Barta's bound for the Heisenberg model on a trivalent cage of 6 quadrilaterals and 6 hexagons

For 20 spins 1/2, H = Σ Sᵢ·Sⱼ over 30 bonds: the path 1–2–…–20, 1–6, 1–12, 2–5, 3–10, 4–7, 8–13, 9–20, 11–16, 14–19, 15–18, 17–20. Bound the lowest energy E with total Sᶻ = 0, and the step from E to the lowest energy with Sᶻ = 1.

Bounds are rounded outwards (lower ones down, upper ones up) unless marked “about”. Errors and the step's range come from the printed bounds.

Rotating the sublattice {1,3,5,7,9,11,13,15,17,19} by π about z (Marshall) makes every exchange element −1/2, so E ≥ min Hψ/ψ for any ψ > 0 on the 184,756 configurations with 10 spins down. By Lieb–Mattis the ground state has spin (10 − 10)/2 = 0, so E is its energy. If a counts antiparallel bonds, ψ = 1 has Hψ/ψ = 7.5 − a. As a is at most 30 and averages 30×2×10×10/(20×19) = 300/19, −22.5 ≤ E ≤ −8.289.

Take ψ = tᵃ with t = 1.32. Exchanging an antiparallel bond's spins adds −½t^(the change in a) to the diagonal energy. The worst configuration at each a:
a | configurations | down spins of the worst | Hψ/ψ
30 | 2 | {1,3,5,7,9,11,13,15,17,19} | −7.5 − ½(30t⁻⁴) ≥ −12.441
26 | 102 | {1,3,5,7,9,11,13,15,17,18} | −5.5 − ½(t⁴ + 2 + 4t⁻² + 19t⁻⁴) ≥ −12.295
24 | 546 | {2,4,6,8,9,11,12,14,17,18} | −4.5 − ½(8 + 8t⁻² + 8t⁻⁴) ≥ −12.114
22 | 3768 | {2,4,6,9,10,12,13,15,17,18} | −3.5 − ½(t⁴ + 10 + 4t⁻² + 7t⁻⁴) ≥ −12.319
20 | 15,294 | {2,4,5,8,9,11,12,14,17,18} | −2.5 − ½(t⁴ + 14 + 4t⁻² + t⁻⁴) ≥ −12.331
18 | 38,858 | {4,5,6,9,10,12,13,15,17,18} | −1.5 − ½(2t⁴ + 16) ≥ −12.536
16 | 55,512 | {2,3,6,8,9,10,13,14,15,17} | −0.5 − ½(4t⁴ + 2t² + 4 + 6t⁻²) ≥ −12.037
14 | 44,772 | {2,5,6,8,9,10,11,14,15,16} | 0.5 − ½(5t⁴ + 2t² + 7) ≥ −12.333
12 | 20,416 | {1,6…11,14,15,16} | 1.5 − ½(6t⁴ + 4t² + 2) ≥ −12.093
10 | 4704 | {3,4,7…11,14,15,16} | 2.5 − ½(7t⁴ + 2t² + 1) ≥ −10.369
8 | 726 | {1,2,5,6,11…16} | 3.5 − ½(8t⁴) ≥ −8.644
6 | 50 | {2…11} | 4.5 − ½(2t⁴ + 4t²) ≥ −2.021
4 | 6 | {1…10} | 5.5 − ½(4t⁴) ≥ −0.572
So E ≥ −12.536. Raising t worsens the row a = 18, and lowering it a = 30. Numerically, those values of a hold 11% and 7.2% of the true state's weight.

For comparison, H is the sum of the stars of 3 bonds around {1,3,5,7,9,11,13,15,17,19}, with the minima −(3 + 2)/4, so E ≥ −10×1.25 = −12.5.

The eigenvector certifies −11.38605 ≤ E ≤ −11.38604. Barta's and Rayleigh's bounds, each optimized, with parameters counted after symmetry and errors relative to that upper end:
  tᵃ (1 parameter, 0.3 s): −12.501 (9.8%) and −10.985 (3.5%)
  a factor per bond (4 parameters, 0.3 s): −12.410 (9.0%) and −10.986 (3.5%)
  + pairs at distance 2 (10 parameters, 0.4 s): −12.292 (8.0%) and −11.137 (2.2%)
  + all pairs (24 parameters, 1 s): −11.977 (5.2%) and −11.274 (0.98%)
Rayleigh's best t is about 1.441, and at its unrounded value Barta's bound is about −16.6.

With 9 spins down, such functions give [−11.639, −10.921]. So by them alone the singlet–triplet gap lies between −11.639 + 11.274 = −0.365 and −10.921 + 11.977 = 1.056, which doesn't even show its sign. That sector's eigenvector certifies [−10.98480, −10.98479], and the two eigenvectors narrow the difference to [0.40124, 0.40126].